Classical Heisenberg spins on the triangular lattice, with J₁, J₃, J₄, J₅ and J₆

The infinite triangular lattice consists of the integer points (x, y), with metric R² = x² + xy + y². Each site has a classical unit vector S in three dimensions, and H = Σ J Sᵢ·Sⱼ, counting each pair once, with couplings labelled by symmetry class.

class | R² | example | pairs per site
1 | 1 | (0,0) to (1,0) | 3
3 | 4 | (0,0) to (2,0) | 3
4 | 7 | (0,0) to (2,1) | 6
5 | 9 | (0,0) to (3,0) | 3
6 | 12 | (0,0) to (2,2) | 3

Bound the ground-state energy per site, E₀, for (J₁, J₃, J₄, J₅, J₆) = (6, 5, 4, −1, 6), (6, −2, 1, 1, −1), (−12, 13, 10, −7, 8) and (−10, −3, 1, −1, 1).

Decimal bounds are rounded outwards (lower ones down, upper ones up). The field that saturates the spins is rounded up, and gaps come from the printed bounds.

The Luttinger–Tisza method relaxes |S| = 1 on every site to ⟨|S|²⟩ = 1 on average. The energy is then a quadratic form in Fourier modes, so E₀ ≥ min λ(k), where λ is Λ = ½ Σ J e^(ik·r), summed over the separations r. Here k·r = ux + vy.
Λ = J₁(cos u + cos(u−v) + cos v) + J₃(cos 2u + cos(2u−2v) + cos 2v) + J₄(cos(3u−v) + cos(3u−2v) + cos(2u+v) + cos(2u−3v) + cos(u+2v) + cos(u−3v)) + J₅(cos 3u + cos(3u−3v) + cos 3v) + J₆(cos(4u−2v) + cos(2u+2v) + cos(2u−4v))

Symmetric points of the zone give:
k₁ = (0°, 0°): 3J₁ + 3J₃ + 6J₄ + 3J₅ + 3J₆
k₂ = (180°, 0°): 3J₃ + 3J₆ − J₁ − 2J₄ − J₅
k₃ = (−120°, 120°): (6J₅ + 6J₆ − 3J₁ − 3J₃ − 6J₄)/2

For (6, 5, 4, −1, 6), in terms of each class's mean C = ⟨Sᵢ·Sⱼ⟩, the energy per site is E = 18C₁ + 15C₃ + 24C₄ − 3C₅ + 18C₆ ≥ −78. A squared sum of the spins a, b, c, … of a cluster is never negative, and averaging it over the cluster's symmetry images constrains these means. Brackets give the classes of its pairs. Elaborate squares can do better than simple ones, but are listed only where they match the best bound from λ.
On the 5-site cluster a (0,−2), b (0,0), c (1,0), d (2,0), e (−2,2) [bc, cd in class 1; ab, bd, be in 3; ac, ce in 4; ad, ae, de in 6], L₁ = ⟨|a + b + c + d + e|²⟩ = 5 + 4C₁ + 6C₃ + 4C₄ + 6C₆ ≥ 0.
On the sites of L₁, ⟨|a + b + 2c + d + e|²⟩ = 8 + 8C₁ + 6C₃ + 8C₄ + 6C₆, so L₂ = 4 + 4C₁ + 3C₃ + 4C₄ + 3C₆ ≥ 0.
On the 6-site cluster a (1,0), b (3,0), c (0,1), d (3,1), e (0,3), f (1,3) [ac, bd, ef in 1; ab, ce, df in 3; ad, ae, bc, bf, cf, de in 4; af, be, cd in 5], ⟨|a − b − c + d + e − f|²⟩ = 6 − 6C₁ − 6C₃ + 12C₄ − 6C₅, so L₃ = 1 − C₁ − C₃ + 2C₄ − C₅ ≥ 0.
On a (0,0), b (1,0), c (0,1), d (2,2) [ab, ac, bc in 1; bd, cd in 4; ad in 6], ⟨|a + b + c + d|²⟩ = 4 + 6C₁ + 4C₄ + 2C₆, so L₄ = 2 + 3C₁ + 2C₄ + C₆ ≥ 0. So E + 95/4 = (5/4)L₁ + (13/4)L₂ + (9/4)L₃ + (3/4)L₄ + (3/4)(1 − C₅) ≥ 0.
In floating point, λ = 72, 20, −27/2 at the symmetric points. A numerical search suggests the line k = (180° + q, 2q). Along it, with t = cos q, λ = 352t⁶ − 128t⁵ − 424t⁴ + 168t³ + 126t² − 66t − 8, which is least at t = 0.7713. The least found is −17.7486, at k = (219.5°, 79.1°). A grid of N steps along each reciprocal period misses at most B(2π/N)²/8, where B sums bounds on Λ's second derivatives in those phases. With B = 652, the grids N = 8, 64, 8192 (refined only where needed, in interval arithmetic) have the least λ = −16.8995, −17.7477, −17.7486, and so prove E₀ ≥ −67.2, −18.54, −17.7487.
Coplanar spins at azimuth k·r on the site at r, with k = (−140.5°, 79.1°), all at polar angle 90° (as whenever none is given), have C = (−0.451014, −0.183432, −0.249052, 0.139557, −0.026828) and E ≤ −17.7485. So −17.7487 ≤ E₀ ≤ −17.7485. Relative to the size of the upper bound, the gaps were 339% (bonds), 34% (squares) and 0.0011% (Luttinger–Tisza, all from the grid and rounding). The lower bound used only ⟨|S|²⟩ = 1, so it holds for every mode. The uniform mode has eigenvalue 72, so at magnetization M, E ≥ −17.7487 + 89.7487M², and a field h ≥ 179.50, which adds −hM, saturates the spins.

For (6, −2, 1, 1, −1), E = 18C₁ − 6C₃ + 6C₄ + 3C₅ − 3C₆ ≥ −36.
On the straight row a (−1,0), b (0,0), c (1,0), d (2,0) [ab, bc, cd in 1; ac, bd in 3; ad in 5], ⟨|b + c − a − d|²⟩ = 4 − 2C₁ − 4C₃ + 2C₅, so L₅ = 2 − C₁ − 2C₃ + C₅ ≥ 0.
On the parallelogram a (0,−1), b (−1,0), c (2,0), d (1,1) [ab, cd in 1; ac, ad, bd in 4; bc in 5], ⟨|a + b + c + d|²⟩ = 4 + 4C₁ + 6C₄ + 2C₅, so L₆ = 2 + 2C₁ + 3C₄ + C₅ ≥ 0.
On a (1,−1), b (0,0), c (1,0), d (2,0), e (0,1) [ab, ac, bc, be, cd, ce in 1; ad, ae, de in a further class 2, with R² = 3; bd in 3], ⟨|2a + 3b + 2c − d + 2e|²⟩ = 22 + 48C₁ − 6C₃, so L₇ = 11 + 24C₁ − 3C₃ ≥ 0. So E + 18 = L₅ + 2L₆ + (5/8)L₇ + (17/8)(1 − C₃) + 3(1 − C₆) ≥ 0.
Here λ = 18, −18, −9 at the symmetric points. The least found is −18, at k₂.
Collinear spins with k = (180°, 0°) have C = (−1/3, 1, −1/3, −1/3, 1) and E = −18. So E₀ = −18. The gaps were 100% (bonds) and 0 (squares).

For (−12, 13, 10, −7, 8), E = −36C₁ + 39C₃ + 60C₄ − 21C₅ + 24C₆ ≥ −180.
On the sites of L₅, ⟨|a − b + c − d|²⟩ = 4 − 6C₁ + 4C₃ − 2C₅, so L₈ = 2 − 3C₁ + 2C₃ − C₅ ≥ 0.
On the rhombus a (0,0), b (2,0), c (0,2), d (2,2) [ab, ac, bc, bd, cd in 3; ad in 6], ⟨|a + b + c + d|²⟩ = 4 + 10C₃ + 2C₆, so L₉ = 2 + 5C₃ + C₆ ≥ 0.
On a (2,−2), b (0,0), c (3,0), d (0,2) [ab, bd in 3; ac, cd in 4; bc in 5; ad in 6], ⟨|a + b + c + d|²⟩ = 4 + 4C₃ + 4C₄ + 2C₅ + 2C₆, so L₁₀ = 2 + 2C₃ + 2C₄ + C₅ + C₆ ≥ 0.
On the centred triangle a (2,−2), b (−2,0), c (0,0), d (0,2) [ac, bc, cd in 3; ab, ad, bd in 6], ⟨|a + b + c + d|²⟩ = 4 + 6C₃ + 6C₆, so L₁₁ = 2 + 3C₃ + 3C₆ ≥ 0. So E + 322/5 = (117/5)L₃ + (21/5)L₈ + (117/20)L₉ + (33/5)L₁₀ + (77/20)L₁₁ ≥ 0.
Here λ = 66, 62, −57/2 at the symmetric points. A numerical search suggests the line k = (q, 0). Along it, with t = cos q, λ = 64t⁴ + 24t³ + 60t² − 22t − 60, which is least at t = 0.1594. The least found is −61.8438, at k = (80.8°, 0°). With B = 1452, the grids N = 8, 64, 8192 have the least λ = −60, −61.7375, −61.84378, and so prove E₀ ≥ −172.0, −63.5, −61.8439.
Coplanar spins with k = (80.8°, 0°) have C = (0.439921, −0.299251, −0.417430, 0.024469, −0.365674) and E ≤ −61.8437. So −61.8439 ≤ E₀ ≤ −61.8437. The gaps were 191% (bonds), 4.1% (squares) and 0.00032% (Luttinger–Tisza, all from the grid and rounding).

For (−10, −3, 1, −1, 1), E = −30C₁ − 9C₃ + 6C₄ − 3C₅ + 3C₆ ≥ −51.
On (0,0), (1,0), (2,0) [ab, bc in 1; ac in 3], ⟨|2b − a − c|²⟩ = 6 − 8C₁ + 2C₃, so L₁₂ = 3 − 4C₁ + C₃ ≥ 0.
On the sites of L₉, ⟨|b + c − a − d|²⟩ = 4 − 6C₃ + 2C₆, so L₁₃ = 2 − 3C₃ + C₆ ≥ 0. So E + 33 = 3L₃ + 3L₁₂ + 3L₁₃ + 15(1 − C₁) ≥ 0.
Here λ = −33, 3, 33/2 at the symmetric points. The least found is −33, at k₁.
Collinear spins with k = (0°, 0°) have C = (1, 1, 1, 1, 1) and E = −33. So E₀ = −33. The gaps were 55% (bonds) and 0 (squares).